A parabolic quantum dot with Rashba coupling in a magnetic field

An electron in the continuum plane has H = ½π² + 4.5r² + (σ_xπ_y − σ_yπ_x) + ½σ_z, with π = p + 1.25(−y, x) for a field B = 2.5, Pauli matrices σ and ħ = m = e = 1. Enclose E, the second level with J = L_z + σ_z/2 = −5/2.

Bounds, including intermediate ones, are rounded outwards (lower ones down, upper ones up). Relative gaps and percentages come from the printed numbers.

The Fock–Darwin frequencies are Ω = √(9 + 1.5625) = 3.25 and Ω ± B/2 = 4.5 and 2. With n₊ and n₋ circular quanta, L_z = n₊ − n₋ and the energy is 3.25 + 4.5n₊ + 2n₋ + ½σ_z. The coupling raises n₊ while turning ↑ to ↓, with the squared element (1·4.5)²(n₊ + 1)/3.25 = (81/13)(n₊ + 1), and raises n₋ while turning ↓ to ↑, with (16/13)(n₋ + 1). The sector is a chain with energies aᵢ and bonds bᵢ from i to i + 1:
i | n₊, n₋, spin | aᵢ | bᵢ²
0 | 0, 2, ↓ | 6.75 | 48/13
1 | 0, 3, ↑ | 9.75 | 81/13
2 | 1, 3, ↓ | 13.25 | 64/13
3 | 1, 4, ↑ | 16.25 | 162/13
4 | 2, 4, ↓ | 19.75 | 80/13
5 | 2, 5, ↑ | 22.75 | 243/13
6 | 3, 5, ↓ | 26.25 | 96/13
7 | 3, 6, ↑ | 29.25 | 324/13
8 | 4, 6, ↓ | 32.75 | 112/13
9 | 4, 7, ↑ | 35.75 | 405/13

Cutting the chain gives upper bounds. For lower bounds, Cauchy–Schwarz trades each bond b of the tail for shifts −w and −b²/w of its two sites. If the tail then stays above ε, there are at most as many levels below ε as negative pivots dᵢ = aᵢ − ε − bᵢ²/dᵢ₊₁.

Keep 4 sites, with w alternating between 1.3 and 0.51 from b₃ on. Site 4 becomes 19.75 − 0.51 − (162/13)/1.3 ≥ 9.654, and site 5 becomes 22.75 − 1.3 − (80/13)/0.51 ≥ 9.383. Every two sites these rise by 1.7 and 4.1. At ε = 9.245:
  d₃ = 7.005 − 1.3 ≈ 5.705
  d₂ = 4.005 − (64/13)/5.705 ≈ 3.14206
  d₁ = 0.505 − (81/13)/3.14206 ≈ −1.47802
  d₀ = −2.495 + (48/13)/1.47802 ≈ 0.0031
With one negative pivot, E ≥ 9.245. The plain cut at ε = 9.290 has
  d₃ = 6.96
  d₂ = 3.96 − (64/13)/6.96 ≈ 3.2527
  d₁ = 0.46 − (81/13)/3.2527 ≈ −1.4556
  d₀ = −2.54 + (48/13)/1.4556 ≈ −0.0034
With two negative pivots, E ≤ 9.290.

Keep 8 sites, with w alternating between 1.1 and 0.34 from b₇ on. Site 8 becomes 32.75 − 0.34 − (324/13)/1.1 ≥ 9.75265734, and site 9 becomes 35.75 − 1.1 − (112/13)/0.34 ≥ 9.31063348. Every two sites these rise by 0.84 and 2.9. At ε = 9.24802314:
  d₇ = 20.00197686 − 1.1 ≈ 18.9
  d₆ = 17.00197686 − (96/13)/18.9 ≈ 16.611
  d₅ = 13.50197686 − (243/13)/16.611 ≈ 12.3767
  d₄ = 10.50197686 − (80/13)/12.3767 ≈ 10.00476467
  d₃ = 7.00197686 − (162/13)/10.00476467 ≈ 5.756416482
  d₂ = 4.00197686 − (64/13)/5.756416482 ≈ 3.1467439319
  d₁ = 0.50197686 − (81/13)/3.1467439319 ≈ −1.4780918604
  d₀ = −2.49802314 + (48/13)/1.4780918604 ≈ 0.000000015
With one negative pivot, E ≥ 9.24802314. The plain cut at ε = 9.24802344 has
  d₇ = 20.00197656
  d₆ = 17.00197656 − (96/13)/20.0019766 ≈ 16.63278228
  d₅ = 13.50197656 − (243/13)/16.63278228 ≈ 12.37815329
  d₄ = 10.50197656 − (80/13)/12.37815329 ≈ 10.004822743
  d₃ = 7.00197656 − (162/13)/10.004822743 ≈ 5.756423412
  d₂ = 4.00197656 − (64/13)/5.756423412 ≈ 3.1467446615
  d₁ = 0.50197656 − (81/13)/3.1467446615 ≈ −1.4780917013
  d₀ = −2.49802344 + (48/13)/1.4780917013 ≈ −0.000000016
With two negative pivots, E ≤ 9.24802344.

In exact arithmetic, with gaps relative to the oscillator energy 3.25:
sites | first w | lower | upper | relative gap | seconds
2 | 2.1 | 9.1 | 10.7 | 0.49 | 0.04
3 | 0.87 | 9.24 | 9.47 | 0.071 | 0.04
4 | 1.3 | 9.245 | 9.290 | 0.014 | 0.04
5 | 0.52 | 9.2479 | 9.2504 | 7.7e-4 | 0.04
6 | 1.2 | 9.24800 | 9.24823 | 7.1e-5 | 0.04
8 | 1.1 | 9.24802314 | 9.24802344 | 9.2e-8 | 0.04

The eigenstate's weights on sites 0 to 7 are about 0.25432, 0.42982, 0.27046, 0.04018, 0.00500, 2.0e-4, 1.4e-5 and 2.8e-7 (uncertified). They give ⟨σ_z⟩ ≈ −0.060. Second-order perturbation theory from site 1 gives 9.75 + (48/13)/3 − (81/13)/3.5 ≈ 9.2005, which is below the best lower bound by 1.5% of 3.25.

The lowest level at six values of J:
J | without the coupling | lower | upper
3/2 | 8.25 | 6.01160 | 6.01161
1/2 | 3.75 | 2.41157 | 2.41158
−1/2 | 2.75 | 2.26798 | 2.26799
−3/2 | 4.75 | 3.91276 | 3.91277
−5/2 | 6.75 | 5.61696 | 5.61697
−7/2 | 8.75 | 7.35773 | 7.35774
Of these, J = −1/2 is the lowest. Any other J has n₊ ≥ 2 or n₋ ≥ 4, so its quanta carry at least 8. Completing squares with a share 0.4 of that energy absorbs the coupling, and leaves at least 3.25 + 0.6·8 + min(0.5 − (18/13)/0.4, −0.5 − (8/13)/0.4) ≥ 5.088, so J = −1/2 is the ground state.